Ground-state bootstrap of a Kerr oscillator and one linear mode with two-photon driving

Bosonic modes a and b have, with no cut-off on the number of quanta,
  H = a†²a² − a†a + (a†² + a²) + 4b†b − 0.25(a†b + b†a).
Bound its lowest eigenvalue E₀ on both sides.

Bounds, including derived ones, are rounded outwards (lower ones down, upper ones up). Widths and growth factors come from the printed numbers, and keep two significant digits.

Means are taken in a ground state, averaged over (a, b) → (−a, −b) and complex conjugation, so they are real. The equations of motion are
  [a, H] = 2a†a² + 2a† − a − 0.25b
  [b, H] = −0.25a + 4b
Stationarity, ⟨[O, H]⟩ = 0, gives
  O = a²: 4⟨a†a³⟩ + 4⟨a†a⟩ − 0.5⟨ab⟩ + 2 = 0
  O = a†b: −2⟨a†b†a²⟩ − 0.25⟨a†a⟩ − 2⟨ab⟩ + 5⟨b†a⟩ + 0.25⟨b†b⟩ = 0
  O = ab: 2⟨a†a²b⟩ − 0.25⟨a²⟩ + 3⟨ab⟩ + 2⟨b†a⟩ − 0.25⟨b²⟩ = 0
  O = b²: −0.5⟨ab⟩ + 8⟨b²⟩ = 0
No operator lowers the ground energy, so ⟨O†[H, O]⟩ ≥ 0:
  O = a: −2⟨a†²a²⟩ − 2⟨a²⟩ + ⟨a†a⟩ + 0.25⟨b†a⟩ ≥ 0
  O = a†: 2⟨a†²a²⟩ + 2⟨a²⟩ + 3⟨a†a⟩ − 0.25⟨b†a⟩ − 1 ≥ 0
  O = b: 0.25⟨b†a⟩ − 4⟨b†b⟩ ≥ 0
  O = b†: −0.25⟨b†a⟩ + 4⟨b†b⟩ + 4 ≥ 0
  O = a†a: −4⟨a²⟩ + 0.25⟨b†a⟩ ≥ 0
  O = a†b: 2⟨a†²b†a²b⟩ + 0.25⟨a†b†a²⟩ + 2⟨b†a²b⟩ − ⟨a†b†ab⟩ − 0.25⟨b†²ab⟩ + 0.25⟨b†a⟩ − 5⟨b†b⟩ ≥ 0

For a short certificate, H equals −2.55 + Σ v†Gv, where the positive pivots of G's Gaussian elimination show that it is a sum of squares:
  v = (a², a†a, a†², 1), G = [0.49089, −0.1278, 0, 0.9135; −0.1278, 0.4718, 0.1278, −0.818585; 0, 0.1278, 0.03731, −0.1691; 0.9135, −0.818585, −0.1691, 2.47538], pivots ≈ 0.49, 0.44, 6.5×10⁻⁵, 0.0060
    v†Gv = a†²a² + (a†² + a²) − 1.01613a†a + 2.55
  v = (b, a), G = [4, −0.25; −0.25, 0.01613], pivots ≈ 4.0, 5.1×10⁻⁴
    v†Gv = 0.01613a†a − 0.25(a†b + b†a) + 4b†b
So E₀ ≥ −2.55.

By themselves, squares O†O with O above weight 2 add nothing, since their leading terms can't cancel. They count in the rows that impose both ⟨O†O⟩ ≥ 0 and ⟨O†[H, O]⟩ ≥ 0. The weights are 1 for a and 2 for b. The table has the least and greatest ⟨H⟩ that the constraints allow, for all O up to a weight, from exactly checked semidefinite duals. The width between them is relative to 0.179, the best upper bound's gain over the best coherent state, whose energy is about −2.273.

constraints | free moments | lower | upper | width | seconds
squares only | 9 | −2.543 | none | — | 0.02
both, weight 2 | 9 | −2.543 | −1.010 | 8.6 | 0.05
both, weight 3 | 20 | −2.470 | −2.345 | 0.70 | 0.1
both, weight 4 | 35 | −2.451761427 | −2.451672 | 5.0×10⁻⁴ | 0.4
both, weight 5 | 58 | −2.451761400 | −2.451761399 | 5.6×10⁻⁹ | 2

A trial state with 30 oscillator states a mode gives E₀ ≤ −2.451761399. With constraints left out at weight 4, each bound's distance from the opposite end of the best interval, [−2.451761400, −2.451761399], grows by the factor in brackets:

restriction | lower | upper
O above weight 2 only annihilates | −2.472 (×7.2×10⁵) | −2.321 (×1500)
O above weight 2 has at most one creation operator | −2.451773 (×410) | −2.405 (×520)
no O above weight 2 mixes modes | −2.4531 (×48000) | −2.378 (×830)
⟨O†[H, O]⟩ ≥ 0 only to weight 3, stationarity kept | −2.451830 (×2500) | −2.382 (×780)
⟨O†O⟩ only to weight 3 | −2.4558 (×1.4×10⁵) | −2.381 (×790)

With ⟨H⟩ at most the trial state's energy, the constraints bound other means, beside uncertified values.

mean of | certified at weight 4 | an optimum with squares only
a†a | [1.58218, 1.58219] | 1.73
b†b | [0.005440, 0.005442] | 0.0068
a†²a² | [1.91853, 1.91854] | 2.04
a†² + a² | [−2.76367, −2.76366] | −2.82
a†b + b†a | [0.18482, 0.18483] | 0.22
a†b† + ab | [−0.17545, −0.17544] | −0.18
a†b†ab | [0.007716, 0.007718] | not fixed

The best coherent state, rounded to a = 1.2i and b = 0.1i, gives E₀ ≤ −2.266. On the Fock states |0, 1⟩, |1, 0⟩, |2, 1⟩, |3, 0⟩, |5, 0⟩,
  H = [4, −0.25, √2, 0, 0; −0.25, −1, 0, √6, 0; √2, 0, 4, −0.25√3, 0; 0, √6, −0.25√3, 3, 2√5; 0, 0, 0, 2√5, 15],
and the vector (0.05, 1, −0.05, −0.58, 0.15) gives E₀ ≤ −2.426. The ratio ⟨a†²a²⟩/⟨a†a⟩² is in [0.7663, 0.7665], so the number distribution is narrower than Poisson's. The covariance of a†a and b†b is negative, in [−0.0008943, −0.0008890].